Is the CCSD density matrix that of any state? Lithioacetylene (LiCCH) with C1–H at 1.3 Å, (6e, 9o)

The model geometry is linear, with these bond lengths in Å: C1–C2 1.23; Li–C2 1.89; C1–H 1.08. From there C1–H is set to 1.3 Å, the pieces moving rigidly. H is the Coulomb Hamiltonian of 6 electrons in the 9 natural orbitals of a ¹A₁ CASSCF/cc-pVDZ solution, with 5 inner orbitals (5 a₁) kept full. This finite model is defined by its integrals in double precision, and its lower bounds say nothing about the continuum.

Orbitals (C2v labels; main atomic weights; outer means beyond the valence shells):
1 (a₁): σ(C1–C2); C2 2p 45%, C1 2p 28%
2 (b₁), 3 (b₂): π(C1–C2); C1 2p 52%, C2 2p 48%
4 (b₁), 5 (b₂): π*(C1–C2); C2 2p 52%, C1 2p 48%
6 (a₁): σ*(C1–C2); C1 2s 42%, C2 2p 23%, C2 2s 17%
7 (a₁): partly outer σ
8 (b₁), 9 (b₂): outer π

The determinant Φ with occupations |222000000⟩ lies at −83.6704 hartree. E is H's lowest singlet eigenvalue, in millihartree (mEh) from there, and −E will be called the correlation energy. Which positivity conditions do the CCSD moments break, and does that take the CCSD energy below E?

Energy bounds are rounded outwards (lower ones down, upper ones up), and the Hartree–Fock, MP2, CCSD and CCSD(T) energies towards E. The bounds' gaps, and the percentages that follow, come from the printed numbers.

⟨H⟩ is linear in the one- and two-electron density matrices (the moments), so its minimum under conditions that every state obeys is a lower bound, here certified in interval arithmetic. The minimizing moments are called the optimum. With annihilators a, occupations n = a†a and their total N, ⟨B†B⟩ ≥ 0 for any linear combination B of monomials aa (D), a†a† (Q) or a†a (G). For aaa (T1) or a†aa (T2), the three-electron terms cancel in ⟨B†B + BB†⟩ ≥ 0. The moments are spin-invariant, and obey the sum rules ⟨X(N − 6)⟩ = ⟨XS_z⟩ = 0 for X = 1 or a†a.

Full CI (678 ¹A₁ functions) gives a state Ψ with the leading weights |222000000⟩ 0.925, |211110000⟩ 0.017, |202200000⟩ 0.014, |220020000⟩ 0.014, |112101000⟩ 0.0052, |121011000⟩ 0.0052. Ψ proves E ≤ −127.790 and is numerically exact, so a lower bound's gap to that is its own slack. MP2, CCSD (iterated from the CISD amplitudes) and CCSD(T) are floating-point values for the same H, on the restricted Hartree–Fock solution that Φ relaxes to. Its HOMO–LUMO gap is 0.73 hartree. In mEh from Φ, it lies at −0.374, MP2 at −118.878, CCSD at −125.877 and CCSD(T) at −126.761.

The CCSD moments are symmetrized matrix elements between its left (Λ) and right states. They obey the sum rules and give its energy, but since the two states differ, squares need not be positive. Like the optima, they are uncertified. In this selection, n with no arrow counts both spins, and S is an orbital's spin.
rounded mean of | Ψ | CCSD | DQG+T1+T2 | DQG
n₁ | 1.973 | 1.974 | 1.972 | 1.968
n₂, n₃ | 1.936 | 1.940 | 1.935 | 1.927
n₄, n₅ | 0.055 | 0.052 | 0.056 | 0.061
n₆ | 0.018 | 0.017 | 0.018 | 0.020
n₇ | 0.009 | 0.009 | 0.010 | 0.012
n₈, n₉ | 0.009 | 0.009 | 0.009 | 0.012
a†₄↑a†₄↓a₂↓a₂↑ | −0.119 | −0.117 | −0.120 | −0.124
a†₆↑a†₆↓a₁↓a₁↑ | −0.045 | −0.045 | −0.046 | −0.046
a†₇↑a†₇↓a₁↓a₁↑ | −0.037 | −0.037 | −0.037 | −0.051
S₂·S₄ | −0.014 | −0.014 | −0.014 | −0.013
S₂·S₃ | −0.007 | −0.007 | −0.007 | −0.006

An eigenvalue is the least value of a condition's mean square over B with coefficients of norm 1. For the CCSD moments:
condition | eigenvalue | its operator B
D | −0.00023 | 0.69 a₅↓a₄↑ − 0.69 a₅↑a₄↓ + 0.14 a₉↓a₈↑ − 0.14 a₉↑a₈↓ + …
Q | −0.00009 | 0.70 a†₂↑a†₃↓ − 0.70 a†₂↓a†₃↑ + …
G | −0.00018 | 0.70 a†₂↑a₅↓ + 0.70 a†₃↑a₄↓ + …
T1 | −0.00009 | 0.46 a₇↑a₃↓a₂↑ − 0.46 a₇↑a₃↑a₂↓ − 0.33 a₉↓a₂↑a₁↑ − 0.33 a₈↓a₃↑a₁↑ − 0.27 a₆↑a₃↓a₂↑ + …
T2 | −0.00009 | 0.44 n₄↑a₂↑ + 0.31 n₆↑a₂↑ + 0.25 a†₄↓a₄↑a₂↓ + 0.23 n₅↑a₂↑ + 0.21 a†₆↓a₆↑a₂↓ + …

CCSD violates D, for example on orbitals 2 [π(C1–C2)], 4 [π*(C1–C2)] and 9 [outer π]. Take B₁ = a₂↓a₂↑, B₂ = a₄↓a₄↑ and B₃ = a₉↓a₉↑.
rounded mean of | Ψ | CCSD
B₁†B₁ = n₂↑n₂↓ | 0.95357 | 0.95562
B₂†B₂ = n₄↑n₄↓ | 0.01550 | 0.01431
B₃†B₃ = n₉↑n₉↓ | 0.00169 | 0.00162
B₁†B₂ = a†₂↑a†₂↓a₄↓a₄↑ | −0.11876 | −0.11653
B₁†B₃ = a†₂↑a†₂↓a₉↓a₉↑ | −0.00318 | −0.00330
B₂†B₃ = a†₄↑a†₄↓a₉↓a₉↑ | 0.00109 | 0.00110
For B = B₁ + 8B₂ − 3B₃, the last column gives ⟨B†B⟩ = 0.95562 + 64×0.01431 + 9×0.00162 − 16×0.11653 + 6×0.00330 − 48×0.00110 = −0.01144, against 0.02738 in Ψ.

CCSD violates Q, for example on orbitals 2, 3 [π(C1–C2)], 4, 5 [π*(C1–C2)] and 8, 9 [outer π]. Take B₁ = a†₈↑a†₉↑, B₂ = a†₄↑a†₅↑ and B₃ = a†₂↑a†₃↑.
rounded mean of | Ψ | CCSD
B₁†B₁ = (1−n₈↑)(1−n₉↑) = 1 − n₈↑ − n₉↑ + n₈↑n₉↑ | 0.99156 | 0.99197
B₂†B₂ = (1−n₄↑)(1−n₅↑) = 1 − n₄↑ − n₅↑ + n₄↑n₅↑ | 0.94876 | 0.95030
B₃†B₃ = (1−n₂↑)(1−n₃↑) = 1 − n₂↑ − n₃↑ + n₂↑n₃↑ | 0.00441 | 0.00267
B₁†B₂ = a₉↑a₈↑a†₄↑a†₅↑ = a†₄↑a†₅↑a₉↑a₈↑ | 0.00115 | 0.00103
B₁†B₃ = a₉↑a₈↑a†₂↑a†₃↑ = a†₂↑a†₃↑a₉↑a₈↑ | −0.02209 | −0.02162
B₂†B₃ = a₅↑a₄↑a†₂↑a†₃↑ = a†₂↑a†₃↑a₅↑a₄↑ | −0.04915 | −0.04622
For B = B₁ + 2B₂ + 40B₃, the last column gives ⟨B†B⟩ = 0.99197 + 4×0.95030 + 1600×0.00267 + 4×0.00103 − 80×0.02162 − 160×0.04622 = −0.05551, against 2.21600 in Ψ.

CCSD violates G, for example on orbitals 2, 3 [π(C1–C2)] and 4, 5 [π*(C1–C2)]. Take B₁ = a†₄↑a₃↓, B₂ = a†₅↑a₂↓ and B₃ = a†₂↑a₅↓.
rounded mean of | Ψ | CCSD
B₁†B₁ = n₃↓(1−n₄↑) = n₃↓ − n₃↓n₄↑ | 0.94807 | 0.94980
B₂†B₂ = n₂↓(1−n₅↑) = n₂↓ − n₂↓n₅↑ | 0.94807 | 0.94980
B₃†B₃ = (1−n₂↑)n₅↓ = n₅↓ − n₂↑n₅↓ | 0.00737 | 0.00587
B₁†B₂ = a†₃↓a₄↑a†₅↑a₂↓ = −a†₃↓a†₅↑a₄↑a₂↓ | 0.00216 | 0.00218
B₁†B₃ = a†₃↓a₄↑a†₂↑a₅↓ = −a†₂↑a†₃↓a₅↓a₄↑ | 0.07679 | 0.07426
B₂†B₃ = a†₂↓a₅↑a†₂↑a₅↓ = −a†₂↑a†₂↓a₅↓a₅↑ | 0.01432 | 0.01422
For B = 4B₁ + B₂ − 49B₃, the last column gives ⟨B†B⟩ = 16×0.94980 + 0.94980 + 2401×0.00587 + 8×0.00218 − 392×0.07426 − 98×0.01422 = −0.24557, against 2.32480 in Ψ.

CCSD violates T1, for example on orbitals 1 [σ(C1–C2)], 2 [π(C1–C2)], 4 [π*(C1–C2)], 6 [σ*(C1–C2)], 7 [partly outer σ] and 8 [outer π]. Take B₁ = a₈↑a₇↑a₄↑, B₂ = a₈↑a₆↑a₄↑ and B₃ = a₈↑a₂↑a₁↑ (braces are anticommutators).
rounded mean of | Ψ | CCSD
{B₁†, B₁} = n₄↑n₇↑n₈↑ + (1−n₄↑)(1−n₇↑)(1−n₈↑) = 1 − n₄↑ − n₇↑ − n₈↑ + n₄↑n₇↑ + n₄↑n₈↑ + n₇↑n₈↑ | 0.964262 | 0.965987
{B₂†, B₂} = n₄↑n₆↑n₈↑ + (1−n₄↑)(1−n₆↑)(1−n₈↑) | 0.960323 | 0.961893
{B₃†, B₃} = n₁↑n₂↑n₈↑ + (1−n₁↑)(1−n₂↑)(1−n₈↑) | 0.001113 | 0.000606
{B₁†, B₂} = [n₄↑n₈↑ − (1−n₄↑)(1−n₈↑)]a†₇↑a₆↑ = −(1 − n₄↑ − n₈↑)a†₇↑a₆↑ | −0.000021 | −0.000089
{B₁†, B₃} = [n₈↑ + (1−n₈↑)]a†₄↑a†₇↑a₂↑a₁↑ = a†₄↑a†₇↑a₂↑a₁↑ | −0.009867 | −0.009704
{B₂†, B₃} = [n₈↑ + (1−n₈↑)]a†₄↑a†₆↑a₂↑a₁↑ = a†₄↑a†₆↑a₂↑a₁↑ | −0.022739 | −0.022219
For B = B₁ + 2B₂ + 87B₃, the last column gives ⟨B†B + BB†⟩ = 0.965987 + 4×0.961893 + 7569×0.000606 − 4×0.000089 − 174×0.009704 − 348×0.022219 = −0.020691, against 3.599737 in Ψ.

The lower bounds L are:
conditions | L | gap over −E | seconds
DQ | −689.116 | 439% | 0.1
DQG | −138.672 | 8.5% | 0.3
DQG+T1 | −135.402 | 6.0% | 0.6
DQG+T1+T2 | −128.475 | 0.54% | 4.3
Each comes with an identity ⟨H⟩ − L = a sum of squares, which holds for any moments that obey the sum rules. Split by condition, the certificates found give, in mEh:
certificate | moments | D | Q | G | T1 | T2 | rounding | ⟨H⟩ − L
DQ | Ψ | 424.634 | 136.691 | – | – | – | 0.001 | 561.326
DQ | CCSD | 425.781 | 137.458 | – | – | – | 0.000 | 563.239
DQG | Ψ | 4.203 | 0.700 | 5.979 | – | – | 0.000 | 10.882
DQG | CCSD | 3.968 | 0.623 | 8.204 | – | – | 0.000 | 12.795
DQG+T1 | Ψ | 2.117 | 0.000 | 3.058 | 2.436 | – | 0.001 | 7.612
DQG+T1 | CCSD | 1.747 | 0.000 | 5.826 | 1.952 | – | 0.000 | 9.525
DQG+T1+T2 | Ψ | 0.001 | 0.000 | 0.071 | 0.000 | 0.611 | 0.002 | 0.685
DQG+T1+T2 | CCSD | 0.000 | 0.000 | 0.306 | 0.000 | 2.291 | 0.001 | 2.598

CCSD is at least 1.913 mEh above E (about 1.5% of −E), although no state has its moments. CCSD(T) is at least 1.029 mEh above E (about 0.81% of −E). MP2 is at least 8.912 mEh above E (about 7.0% of −E).